Order of two Bloch levels at U in an orthorhombic lattice with space group Pbcm

A particle in the infinite continuum has H = −∇² + V, with

V = 0.8 C₁ − 0.6 C₂ + C₃
C₁ = cos x
C₂ = sin x sin y
C₃ = sin x cos y sin z

The coordinates are the phases bᵢ·r of the cell's reciprocal basis, so ∇² = ∂x² + 0.75∂y² + 1.25∂z², with energies in units of ħ²b₁²/2m. Reciprocal vectors G = (h, j, l) have integer entries, and |G|² = h² + 0.75j² + 1.25l².

At Bloch vector k = (1/2, 0, 1/2), sector A is odd under (x, y, z) → (−x, y + π, −z + π) and (−x, y + π, z). Sector B is even under (−x, y + π, z), and odd under (−x, y + π, −z + π). Bound their lowest levels, E_A and E_B, and Δ = E_B − E_A.

Bounds are rounded outwards (lower ones down, upper ones up), and each term in a sum's upper bound is rounded up. Percentages, and bounds on Δ for this V, come from the printed numbers.

Term by term V ≥ −(0.8×1 + 0.6×1 + 1×1) = −2.4, and subdividing the cell proves V ≥ v = −1.42.

Sector A has symmetrized waves of kinetic energy 0.5625, 1.3125, 1.3125, …, of which ten are needed.

function | kinetic energy t | mean square
f₁ = sin(x/2) cos(z/2) + sin(x/2) sin(z/2) | 0.5625 | 1/2
f₂ = cos(x/2) cos(y + z/2) − cos(x/2) sin(y − z/2) | 1.3125 | 1/2
f₃ = cos(x/2) sin(y + z/2) + cos(x/2) cos(y − z/2) | 1.3125 | 1/2
f₄ = sin(3x/2) cos(z/2) + sin(3x/2) sin(z/2) | 2.5625 | 1/2
f₅ = cos(3x/2) cos(y + z/2) − cos(3x/2) sin(y − z/2) | 3.3125 | 1/2
f₆ = cos(3x/2) sin(y + z/2) + cos(3x/2) cos(y − z/2) | 3.3125 | 1/2
f₇ = cos(x/2) cos(y + 3z/2) + cos(x/2) sin(y − 3z/2) | 3.8125 | 1/2
f₈ = cos(x/2) sin(y + 3z/2) − cos(x/2) cos(y − 3z/2) | 3.8125 | 1/2
f₉ = cos(3x/2) cos(y + 3z/2) + cos(3x/2) sin(y − 3z/2) | 5.8125 | 1/2
f₁₀ = cos(3x/2) sin(y + 3z/2) − cos(3x/2) cos(y − 3z/2) | 5.8125 | 1/2

C₁f₁ = −(1/2) f₁ + (1/2) f₄
C₂f₁ = −(1/4) f₂ + (1/4) f₃ + (1/4) f₅ − (1/4) f₆
C₃f₁ = (1/8) f₂ + (1/8) f₃ − (1/8) f₅ − (1/8) f₆ − (1/8) f₇ + (1/8) f₈ + (1/8) f₉ − (1/8) f₁₀
Vf₁ = −0.4 f₁ + 0.275 f₂ − 0.025 f₃ + 0.4 f₄ − 0.275 f₅ + 0.025 f₆ − 0.125 f₇ + 0.125 f₈ + 0.125 f₉ − 0.125 f₁₀

So f₁ has energy θ = 0.5625 − 0.4 = 0.1625, and squared couplings (after normalization) w₂ = 0.275² = 0.075625, w₃ = 0.025² = 0.000625, w₄ = 0.4² = 0.16, w₅ = 0.275² = 0.075625, w₆ = 0.025² = 0.000625, w₇ = 0.125² = 0.015625, w₈ = 0.125² = 0.015625, w₉ = 0.125² = 0.015625 and w₁₀ = 0.125² = 0.015625. W = V − v is nonnegative with mean 1.02 in f₁, so Cauchy–Schwarz gives W ≥ |Wf₁⟩⟨Wf₁|/⟨f₁, Wf₁⟩ (Aronszajn). This rank-one term lifts the lowest level of −∇² + v from −0.8575 to at least E, for any E between that and the next level, −0.1075, at which Σ w/(t + v − E) ≤ 1.02²/(E + 0.8575) − 1.02. At E = −0.26 the left side is 0.07625/0.1525 + 0.16/1.4025 + 0.07625/2.1525 + 0.03125/2.6525 + 0.03125/4.6525 ≤ 0.500 + 0.115 + 0.036 + 0.012 + 0.007 = 0.670 and the right is at least 0.721, so E_A ≥ −0.26. V averages 0.4 in f₂, so f₁ + u f₂ has energy (0.1625 + 0.55 u + 1.7125 u²)/(1 + u²), and u = −0.17 gives E_A ≤ 0.12.

Sector B starts at t = 0.5625, 1.3125, 1.3125, …, of which ten are needed.

function | t | mean square
g₁ = cos(x/2) cos(z/2) − cos(x/2) sin(z/2) | 0.5625 | 1/2
g₂ = sin(x/2) sin(y + z/2) − sin(x/2) cos(y − z/2) | 1.3125 | 1/2
g₃ = sin(x/2) cos(y + z/2) + sin(x/2) sin(y − z/2) | 1.3125 | 1/2
g₄ = cos(3x/2) cos(z/2) − cos(3x/2) sin(z/2) | 2.5625 | 1/2
g₅ = sin(3x/2) sin(y + z/2) − sin(3x/2) cos(y − z/2) | 3.3125 | 1/2
g₆ = sin(3x/2) cos(y + z/2) + sin(3x/2) sin(y − z/2) | 3.3125 | 1/2
g₇ = sin(x/2) sin(y + 3z/2) + sin(x/2) cos(y − 3z/2) | 3.8125 | 1/2
g₈ = sin(x/2) cos(y + 3z/2) − sin(x/2) sin(y − 3z/2) | 3.8125 | 1/2
g₉ = sin(3x/2) sin(y + 3z/2) + sin(3x/2) cos(y − 3z/2) | 5.8125 | 1/2
g₁₀ = sin(3x/2) cos(y + 3z/2) − sin(3x/2) sin(y − 3z/2) | 5.8125 | 1/2

C₁g₁ = (1/2) g₁ + (1/2) g₄
C₂g₁ = (1/4) g₂ + (1/4) g₃ + (1/4) g₅ + (1/4) g₆
C₃g₁ = (1/8) g₂ − (1/8) g₃ + (1/8) g₅ − (1/8) g₆ + (1/8) g₇ + (1/8) g₈ + (1/8) g₉ + (1/8) g₁₀
Vg₁ = 0.4 g₁ − 0.025 g₂ − 0.275 g₃ + 0.4 g₄ − 0.025 g₅ − 0.275 g₆ + 0.125 g₇ + 0.125 g₈ + 0.125 g₉ + 0.125 g₁₀

Here θ = 0.5625 + 0.4 = 0.9625, and w₂ = 0.025² = 0.000625, w₃ = 0.275² = 0.075625, w₄ = 0.4² = 0.16, w₅ = 0.025² = 0.000625, w₆ = 0.275² = 0.075625, w₇ = 0.125² = 0.015625, w₈ = 0.125² = 0.015625, w₉ = 0.125² = 0.015625 and w₁₀ = 0.125² = 0.015625. Now W has mean 1.82, and E = −0.14 lies between −0.8575 and −0.1075. The sum is 0.07625/0.0325 + 0.16/1.2825 + 0.07625/2.0325 + 0.03125/2.5325 + 0.03125/4.5325 ≤ 2.347 + 0.125 + 0.038 + 0.013 + 0.007 = 2.530, against 1.82²/0.7175 − 1.82 ≥ 2.796, so E_B ≥ −0.14. V averages −0.4 in g₃, so g₁ + u g₃ has energy (0.9625 − 0.55 u + 0.9125 u²)/(1 + u²), and u = 1.1 gives E_B ≤ 0.67.

So far −0.26 ≤ Δ ≤ 0.93, which leaves the order open. Now let P project on a sector's n functions of least kinetic energy, listed above or not. Ritz's upper bound ignores the rest. Schur's lower bound keeps the couplings to them, but lowers V to −1.42 among them. Aronszajn's lowers W = V + 1.42 ≥ 0 to WP(PWP)⁻¹PW, and also bounds the second level, which Temple's inequality needs.

sector | n | Ritz (upper) | Schur | Aronszajn | Temple | (upper − best lower)/splitting | time
A | 1 | 0.17 | −0.34 | −0.26 | no bound | 86% | 3 ms
A | 3 | 0.12 | −0.07 | −0.04 | −0.20 | 32% | 3 ms
A | 7 | 0.032 | 0.012 | 0.012 | −0.014 | 4.0% | 3 ms
A | 16 | 0.0193 | 0.0173 | 0.0174 | 0.0116 | 0.38% | 4 ms
A | 37 | 0.017771 | 0.017717 | 0.017718 | 0.017384 | 0.011% | 6 ms
A | 83 | 0.01772316 | 0.01772303 | 0.01772303 | 0.01772160 | 2.6×10⁻⁵% | 14 ms
B | 1 | 0.97 | −0.19 | −0.14 | no bound | 223% | 4 ms
B | 3 | 0.67 | 0.33 | 0.39 | −3.68 | 56% | 4 ms
B | 7 | 0.543 | 0.501 | 0.503 | 0.101 | 8.0% | 5 ms
B | 16 | 0.5205 | 0.5137 | 0.5140 | 0.4038 | 1.3% | 5 ms
B | 37 | 0.515145 | 0.515081 | 0.515082 | 0.512977 | 0.013% | 8 ms
B | 83 | 0.51508914 | 0.51508876 | 0.51508877 | 0.51506631 | 7.4×10⁻⁵% | 19 ms

Hence 0.49736561 ≤ Δ ≤ 0.49736611, and A is lower. Among all the levels at this k (uncertified), E_A is shared by bands 1 and 2 and E_B is shared by bands 3 and 4.

First-order perturbation theory gives Δ = 0.8. Second order gives 0.1625 − 0.07625/0.75 − 0.16/2 − 0.07625/2.75 − 0.03125/3.25 − 0.03125/5.25 ≈ −0.062 for A, which is provably too low, by about 16% of |Δ|. For B it gives 0.9625 − 0.07625/0.75 − 0.16/2 − 0.07625/2.75 − 0.03125/3.25 − 0.03125/5.25 ≈ 0.738, which is provably too high, by about 45% of |Δ|.

By Hellmann–Feynman, ⟨C⟩ is a level's slope in that term's amplitude. The means in the converged states are uncertified, and the last column is proved.

term | mean in f₁ | in state A | in g₁ | in state B | Δ without the term
C₁ | −1/2 | −0.61 | 1/2 | −0.22 | [−0.000001, 0.000001]
C₂ | 0 | 0.13 | 0 | 0.34 | [0.576, 0.577]
C₃ | 0 | −0.08 | 0 | −0.19 | [0.556, 0.557]